Temple and Lehmann bounds for a charge screened by an exponential cloud in the s wave

In the continuum in three dimensions, H = −½∇² + V(r) in atomic units, with V(r) = −(1/r + 0.005)e^(−0.01r). Bound the lowest level E with ℓ = 0, using N-term polynomials in r times r e^(−r) or in r² times r e^(−0.3r²) as reduced radial functions. Errors are relative to the binding energy.

Bounds are rounded outwards (lower ones down, upper ones up). Errors and the gap come from the printed numbers; errors marked "under" are worst cases, rounded up.

Temple's bound, E ≥ ⟨H⟩ − σ²/(ρ − ⟨H⟩) with σ² = ⟨H²⟩ − ⟨H⟩², follows from (H − E)(H − ρ) ≥ 0. It needs a ρ above ⟨H⟩ and no higher than the rest of this sector's spectrum. Interval arithmetic shows V ≥ −1/r. That Coulomb potential, a constant plus ½[−b/r] with b = 2, adds ½[−b²/(2n + 2)²] to that constant for n nodes. It therefore has its second level at ½[−(2/4)²] ≈ −0.1250, so take ρ = −0.125. For reference, node counting gives −0.495000248 < E < −0.495000246. The tables give the N-term Ritz upper bound, that state's variance and Temple bound, and Lehmann's lower bound. Brackets give errors from the middle of the node count's interval.

For u = r e^(−r), Hu/u = 1/r − 0.5 − e^(−0.01r)/r − 0.005e^(−0.01r). ⟨1/r⟩ = 1, ⟨e^(−0.01r)/r⟩ = 40000/40401 ≈ 0.9900745031 and ⟨e^(−0.01r)⟩ = 8000000/8120601 ≈ 0.9851487593, so ⟨H⟩ ≈ −0.4950002469. The square is 1/r² − 1/r + 0.25 − 2e^(−0.01r)/r² + 0.99e^(−0.01r)/r + 0.005e^(−0.01r) + e^(−0.02r)/r² + 0.01e^(−0.02r)/r + 0.000025e^(−0.02r), so ⟨H²⟩ ≈ 2.00000000 − 1.00000000 + 0.25000000 − 3.98009950 + 0.98017376 + 0.00492574 + 1.98019802 + 0.00980296 + 0.00002426 ≈ 0.2450252 and σ² ≈ 8.994×10⁻¹⁴, from unrounded values. Temple subtracts (8.994×10⁻¹⁴)/0.3700 ≈ 2.431×10⁻¹³.
With u normalized and ru added, the matrices of 1, H and H² are S ≈ [[1, 1.5], [1.5, 3]], H ≈ [[−0.495, −0.742501], [−0.742501, −0.985002]] and G ≈ [[0.245025, 0.367538], [0.367538, 1.24008]]. From the unrounded entries, Ritz's equation is λ² + 0.32333431482λ − 0.084974678764 ≈ 0. Lehmann's bound, the best Temple bound in the span, is the root below ρ of det(G − ρH − λ(H − ρS)), here λ² − 2.672929433λ − 1.568125974 ≈ 0.
N | Ritz | its σ² | its Temple bound | Lehmann
1 | −0.4950002469 (under 3×10⁻⁷%) | 8.99×10⁻¹⁴ | −0.4950002470 (under 3×10⁻⁷%) | −0.4950002470 (under 3×10⁻⁷%)
2 | −0.4950002469 (under 3×10⁻⁷%) | 2.10×10⁻¹³ | −0.4950002470 (under 3×10⁻⁷%) | −0.4950002470 (under 3×10⁻⁷%)
3 | −0.4950002469 (under 3×10⁻⁷%) | 2.88×10⁻¹⁴ | −0.4950002470 (under 3×10⁻⁷%) | −0.4950002470 (under 3×10⁻⁷%)
At N = 3, the Ritz state's innermost 1% of probability carries 78% of σ², and its outermost 1% carries 4%.

For u = r e^(−0.3r²), Hu/u = 0.9 − 0.18r² − e^(−0.01r)/r − 0.005e^(−0.01r). ⟨r²⟩ = 5/2 = 2.5, ⟨e^(−0.01r)/r⟩ ≈ 0.864111 and ⟨e^(−0.01r)⟩ ≈ 0.985557, so ⟨H⟩ ≈ −0.419039. The square is 0.81 − 0.324r² + 0.0324r⁴ − 1.8e^(−0.01r)/r − 0.009e^(−0.01r) + 0.36r e^(−0.01r) + 0.0018r²e^(−0.01r) + e^(−0.02r)/r² + 0.01e^(−0.02r)/r + 0.000025e^(−0.02r), so ⟨H²⟩ ≈ 0.81000 − 0.81000 + 0.33750 − 1.55540 − 0.00887 + 0.51551 + 0.00441 + 1.18272 + 0.00854 + 0.00002 ≈ 0.4844 and σ² ≈ 0.3088. Temple subtracts 0.3088/0.2940 ≈ 1.050.
Adding r²u gives S ≈ [[1, 2.5], [2.5, 10.4167]], H ≈ [[−0.419039, −1.06923], [−1.06923, −1.36619]] and G ≈ [[0.484438, 0.707996], [0.707996, 3.08824]]. From the unrounded entries, Ritz's equation is λ² + 0.0924051λ − 0.136985 ≈ 0. Lehmann's is λ² − 0.0294375λ − 1.68050 ≈ 0.
N | Ritz | its σ² | its Temple bound | Lehmann
1 | −0.419 (15%) | 0.3088 | −1.470 (197%) | −1.470 (197%)
2 | −0.4191 (15%) | 0.3017 | −1.445 (192%) | −1.282 (159%)
3 | −0.463 (6.5%) | 0.283 | −1.301 (163%) | −0.992 (100%)
4 | −0.4647 (6.1%) | 0.2936 | −1.329 (168%) | −0.944 (91%)
6 | −0.476 (3.8%) | 0.290 | −1.303 (163%) | −0.817 (65%)
8 | −0.482 (2.6%) | 0.2848 | −1.280 (159%) | −0.741 (50%)
At N = 8 (1.5 s), the Ritz state's innermost 1% of probability carries 82% of σ², and its outermost 1% carries 1%.

With ρ = −0.125, the tables give at best −0.4950002470 ≤ E ≤ −0.4950002469, a gap of 2.0×10⁻⁸%.